Completing the square for Li₃H₃¹¹⁺ as a trigonal antiprism

Nuclei 1–3 (charge 1) are at height z = 0.24, 0.36 from the z axis, at azimuths 0°, 120° and 240°; nuclei 4–6 (charge 3) are at height z = −0.24, 0.36 from the z axis, at azimuths 60°, 180° and 300°. They are held fixed. An electron in ℝ³, at distances r₁, …, r₆ from them, has H = −½Δ − 1/r₁ − 1/r₂ − 1/r₃ − 3/r₄ − 3/r₅ − 3/r₆ in atomic units. We bound its ground energy E from below by an inequality that holds point by point.

Bounds are rounded outwards (lower ones down, upper ones up), and the proved floor on W also leaves a small margin. Gaps, and the percentages of them closed, come from the printed numbers.

For any real vector field F, ‖∇ψ + Fψ‖² ≥ 0 shows that E is at least the infimum of W = V + ½div F − ½|F|², V being H's potential. With unit vectors uᵢ pointing away from the nuclei, div uᵢ = 2/rᵢ. So F = u₁ + u₂ + u₃ + 3u₄ + 3u₅ + 3u₆ cancels V exactly, but reaches |F| = 12 far away and proves only E ≥ −72.

The point group C₃v makes the sites within {1–3} and {4–6} equivalent. The distances are
site | to 1 | to 2 | to 3 | to 4 | to 5 | to 6
1 | 0 | 0.624 | 0.624 | 0.6 | 0.865 | 0.6
4 | 0.6 | 0.6 | 0.865 | 0 | 0.624 | 0.624

Keep those cusps but let F = Σ fᵢuᵢ weaken with tᵢ = rᵢ/(rᵢ + 0.5). Then V + ½div F = Σ [(fᵢ − Zᵢ)/rᵢ + ½uᵢ·∇fᵢ], Zᵢ being the charges. Tuning the coefficients, and then searching among round ones nearby, gives
f₁ = 1 − t₁ − 3.5t₁² + t₁(t₂+t₃) − 0.5t₁(t₄+t₆) + 2t₁t₅,
f₄ = 3 − 5t₄ − 4.5t₄² + 3t₄(t₁+t₂) − 3t₄t₃ + 3t₄(t₅+t₆),
and the others by symmetry. Far away every t is 1, so Σ fᵢ = 3×(−0.5) + 3×2.5 = 6 and W = −18. At some nearer points, in floating point, with W from the two rounded columns before it:
point | all tᵢ | all fᵢ | V + ½div F | ½F² | W
centroid | 0.46 0.46 0.46 0.46 0.46 0.46 | 0.43 0.43 0.43 1.65 1.65 1.65 | −19.750 | 2.062 | −21.812
midway 1–4 | 0.38 0.52 0.58 0.38 0.58 0.52 | 0.81 0.33 −0.13 2.08 1.39 1.38 | −16.719 | 4.404 | −21.123
midway 1–2 | 0.38 0.38 0.52 0.51 0.57 0.57 | 0.68 0.68 0.16 1.44 1.40 1.40 | −14.885 | 6.214 | −21.099
midway 4–5 | 0.57 0.51 0.57 0.38 0.38 0.52 | 0.07 0.51 0.07 2.04 2.04 1.39 | −19.658 | 0.996 | −20.654
0.5 beyond 1, seen from the centroid | 0.50 0.68 0.68 0.67 0.73 0.67 | 0.70 −0.05 −0.05 1.45 1.74 1.45 | −6.988 | 12.796 | −19.784
At a nucleus W stays finite, but can depend on the direction of approach: −18.04 ± 2.18 at 1 and −19.85 ± 1.08 at 4. The lowest value that a search finds is −21.845, at the distances 0.71, 0.71, 0.96, 0.13, 0.65, 0.65 from the nuclei. Points prove nothing between them, so interval arithmetic covers space, up to symmetry, with about 40000 boxes, and proves W ≥ −21.86 in all of them and beyond. Hence E ≥ −21.86.

W is concave in the coefficients, so tuning them is a convex problem. The proved floors below come from unrounded coefficients, tuned with a penalty on their size and a margin far away to spare boxes; the last column is the optimum without those, on sample points and uncertified. If ten million boxes give no proof, the penalty is raised, and the table counts only the last try. Gaps are measured from the top of −21.040 ≤ E ≤ −21.027, which 15 Sturmian shells give in 3.0 s.
terms in fᵢ | coefficients | E ≥ | gap/(−E) | boxes | time | optimum
tᵢ | 2 | −34.5 | 64% | 2000 | 0.3 s | −34.3
up to tᵢ² | 4 | −28.4 | 35% | 5000 | 0.2 s | −28.1
up to tᵢ⁴ | 8 | −24.3 | 16% | 20000 | 0.3 s | −24.1
up to tᵢ², tᵢtⱼ | 10 | −21.67 | 3.1% | 100000 | 1.1 s | −21.60
up to tᵢ³, tᵢtⱼ | 12 | −21.43 | 1.9% | 600000 | 3.0 s | −21.41
up to tᵢ⁴, tᵢtⱼ, tᵢ²tⱼ, tᵢtⱼ² | 26 | −21.19 | 0.78% | 3000000 | 16 s | −21.17

From the optimum −28.1, two more powers of tᵢ close 57% of the gap, and the products tᵢtⱼ instead close 92%. Leaving out one product and its symmetric partners lowers the optimum −21.60 to −22.08 for t₄t₅ (0.624 apart) and −21.90 for t₁t₄ (0.6 apart), but widens the fourth row's optimal gap by under a fifth for t₁t₂ (0.624 apart) or t₁t₅ (0.865 apart).